A one-dimensional cluster A₂B with contact forces

The real line holds two bosons A of mass 1 and a fixed centre B. H = Σpᵢ²/2mᵢ + Σgᵢⱼδ(xᵢ − xⱼ) over three pairs (ħ = 1), where g(AA) = −1 and g(AB) = −3. Is A₂B stable, and where is the bottom E of its spectrum?

Decimal bounds, including those on the margin of stability, are rounded outwards (lower ones down, upper ones up). Percentages come from the printed bounds.

A pair of reduced mass μ has the cusp exp(−κ|x|), with κ = −μg: κ(AA) = 1 × 1/2 = 1/2 and κ(AB) = 3 × 1 = 3. So A₂ is bound at −½ × 1/2 × 1 = −1/4 and AB is bound at −½ × 3 × 3 = −9/2.

Share each particle's kinetic energy equally among its attractive pairs (two for A), which then have reduced masses μ(AA) = 1 and μ(AB) = 2. That gives E ≥ −Σμg²/2 = −37/2 = −18.5000.

Barta: E is at least the least Hψ/ψ of any positive ψ. The product ψ of the three cusps cancels every δ, and decays in each gap at the rate a = Σκ of the pairs spanning it. With vᵢ = −∂ᵢ ln ψ/mᵢ, the two orderings up to reflection have
ordering | a | v | Hψ/ψ = −Σ½mv² | probability
AAB | 7/2, 6 | −7/2, −5/2, 0 | −49/8 − 25/8 = −37/4 | 7/13
ABA | 7/2, 7/2 | −7/2, 0, 7/2 | −49/8 − 49/8 = −49/4 | 6/13
The least value, in ABA, proves E ≥ −49/4 = −12.2500. The probabilities go as 1/Πa, halved for ABA with no separate mirror image, and averaging gives E ≤ −553/52 ≤ −10.6346.

The v need not be a gradient. Squaring ∂ᵢ + mᵢvᵢ proves E ≥ −max Σ½mv² whenever the separation speeds of two neighbours, before and after their exchange, add up to at least −2g: 2 for AA and 6 for AB. The centre B keeps v = 0. The optimum rounds to this, with v reversed and negated in mirror images.
ordering | v | Σ½mv²
AAB | −3.73, −2.73, 0 | 10.6829
ABA | −3.27, 0, 3.27 | 10.6929
In AAB, for instance, AA has 2 × 1 = 2 and AB has 2.73 + 3.27 = 6 with ABA. Hence E ≥ −10.6929.

For an upper bound, let the rate in a gap depend freely on the two groups that it separates: a = 3.4 for A–AB and 6.2 for B–A₂.
ordering | probability | v | Σ½mv² | contacts Σga
AAB | 0.5231 | −3.4, −2.8, 0 | 9.700 | −3.4 − 18.6 = −22
ABA | 0.4769 | −3.4, 0, 3.4 | 11.56 | −10.2 − 10.2 = −20.4
The unrounded entries give E ≤ −10.6498, and sums of 3, 8 and 24 such functions, with identical particles told apart and then symmetrized, give −10.6631, −10.6665 and −10.6672 (0.63 s).

Against E ≤ −10.6672, relative gaps are 73% for shared kinetic energy, 15% for Barta and 0.19% for the unrounded v, whose bound is −10.6879 (7 ms). Uncertified, the optimum's multipliers (and the trial state) give probability 0.503 (0.517) to AAB and 0.497 (0.483) to ABA, while ⟨δ⟩ is 1.88 (1.84) for AA and 3.25 (3.25) for AB.

Thresholds are −9/2 for A + AB and −1/4 for B + A₂. So A₂B is stable, by at least 6.1672 and at most 6.1879, against A + AB.